A particle in a polyomino of 15 squares

· A B · ·
C · D E F
G H I J ·
K L M N ·
O · · · ·

A to O are unit squares. Bound the lowest eigenvalue λ of the continuum −∇² in the lettered region, with ψ = 0 on its walls. How much does λ rise when one square is removed?

Bounds, including those on each rise, are rounded outwards (lower ones down, upper ones up). Gaps and rises come from the printed bounds.

Enlarging the region lowers λ, so the enclosing 5×5 box gives λ ≥ π²(1/25 + 1/25) ≥ 0.7895. Rounding it into a disc of the same area 15 also lowers it (Faber–Krahn), so λ ≥ 2.4048²π/15 ≥ 1.211. Along a wall-to-wall chord of length ℓ, the kinetic energy is at least π²/ℓ² per unit probability. Summed over the axis-parallel chords through a point, 1/ℓ² is 1/16 + 1/16 = 1/8 in G, I, K and M; 1/16 + 1/9 = 25/144 in D, J and N; 1/9 + 1/9 = 2/9 in E; 1/16 + 1/4 = 5/16 in B, H and L; 1/16 + 1 = 17/16 in C and O; 1/9 + 1 = 10/9 in F; and no less in A. So λ ≥ π²/8 ≥ 1.233.

The inscribed 4×2 rectangle GHIJKLMN gives λ ≤ 5π²/16 ≤ 3.085. A better trial state mixes the normalized ground states of three rectangles, each extended by zero: u₁ on GHIJKLMN (4×2, level 3.085), u₂ on DEIJMN (2×3, level 3.565) and u₃ on BDIM (1×4, level 10.49). Where they overlap, (∫uᵢuⱼ, ∫∇uᵢ·∇uⱼ) is (0.486, 0.834) for u₁u₂; (0.347, 0.430) for u₁u₃; (0.534, 1.65) for u₂u₃. These are rounded to the safe side, and ψ = 10u₁ + 6u₂ + u₃ has ∫ψ² ≥ 208.668 and ∫|∇ψ|² ≤ 575.81, so λ ≤ 2.760.

Hersch's method gives each shared edge its own number p, and adds p∫ψ² over that edge to the energy on one side and −p∫ψ² on the other, which changes nothing in total. Each square then separates into intervals with these Robin coefficients at their ends (∞ at walls), and λ is at least the lowest square's level. The table gives each interval's two coefficients and its ground state, with rounded constants and coordinates measured within the square, and adds up the exact levels, each rounded down.

square | x ends: ground state | y ends: ground state | level ≥
A | (∞, −2.77): sinh(2.75x) | (∞, ∞): sin(πy) | −7.548 + 9.869 = 2.321
B | (2.77, ∞): sin(2.42(1−x)) | (−1.97, ∞): sinh(1.88(1−y)) | 5.870 − 3.536 = 2.334
C | (∞, ∞): sin(πx) | (−2.77, ∞): sinh(2.75(1−y)) | 9.869 − 7.548 = 2.321
D | (∞, 0.53): sin(1.85x) | (−1.13, 1.97): sinh(1.05(1−y) + 0.59) | 3.421 − 1.099 = 2.322
E | (−0.53, 2.77): sin(0.661(1−x) + 0.23) | (−0.28, ∞): sin(1.37(1−y)) | 0.436 + 1.874 = 2.310
F | (−2.77, ∞): sinh(2.75(1−x)) | (∞, ∞): sin(πy) | −7.548 + 9.869 = 2.321
G | (∞, −0.64): sin(1.00x) | (−0.04, 2.77): sin(1.14(1−y) + 0.39) | 1.005 + 1.309 = 2.314
H | (0.64, −0.72): cosh(0.745x + 1.3) | (0.21, ∞): sin(1.69(1−y)) | −0.556 + 2.870 = 2.314
I | (0.72, 0.42): cos(1.01x − 0.62) | (0.41, 1.13): cos(1.13y − 0.35) | 1.023 + 1.281 = 2.304
J | (−0.42, ∞): sin(1.25(1−x)) | (0.55, 0.28): cos(0.873y − 0.56) | 1.551 + 0.761 = 2.312
K | (∞, −0.69): sin(0.935x) | (2.77, 0.04): sin(1.20y + 0.41) | 0.874 + 1.431 = 2.305
L | (0.69, −0.21): cos(0.537x − 0.91) | (∞, −0.21): sin(1.42y) | 0.288 + 2.028 = 2.316
M | (0.21, 0.61): cos(0.858x − 0.24) | (∞, −0.41): sin(1.26y) | 0.736 + 1.575 = 2.311
N | (−0.61, ∞): sin(1.04(1−x)) | (∞, −0.55): sin(1.11y) | 1.082 + 1.234 = 2.316
O | (∞, ∞): sin(πx) | (∞, −2.77): sinh(2.75y) | 9.869 − 7.548 = 2.321

Hence λ ≥ 2.304, set by I. Subdividing tightens this. Each row below uses the optimal p on its grid for the lower bound, and Rayleigh–Ritz with piecewise biquadratic functions for the upper one. Graded parts grow as 1:3:5:… from both ends.

parts per side | numbers p | functions | lower | upper | gap/upper | time
1 | 18 | 37 | 2.311 | 2.509 | 7.9% | 8 ms
2 equal | 96 | 193 | 2.385 | 2.484 | 4.0% | 20 ms
4 equal | 432 | 865 | 2.430 | 2.476 | 1.9% | 50 ms
8 equal | 1824 | 3649 | 2.452 | 2.473 | 0.85% | 0.2 s
8 graded | 1824 | 3649 | 2.460 | 2.471 | 0.45% | 0.2 s
16 graded | 7488 | 14977 | 2.4676 | 2.4706 | 0.12% | 0.9 s

The certificate's 2.304 closes 87% of the gap between the chords' 1.233 and the upper bound 2.4706.

Removing a square can only raise λ. The same method encloses the new level, here for seven of the squares, favouring the well-occupied ones, beside the (uncertified) probability that each held before. Rises are measured from [2.4676, 2.4706].

removed | probability | lower | upper | rise
D, which cuts off AB | 5.4% | 2.973 | 2.977 | 20% to 21%
E, which cuts off F | 4.2% | 2.829 | 2.835 | 14% to 15%
H | 12% | 3.338 | 3.343 | 35% to 36%
I | 31% | 4.308 | 4.319 | 74% to 76%
J | 13% | 3.268 | 3.275 | 32% to 33%
K, which cuts off O | 2.1% | 2.627 | 2.634 | 6.3% to 6.8%
M | 15% | 4.024 | 4.041 | 62% to 64%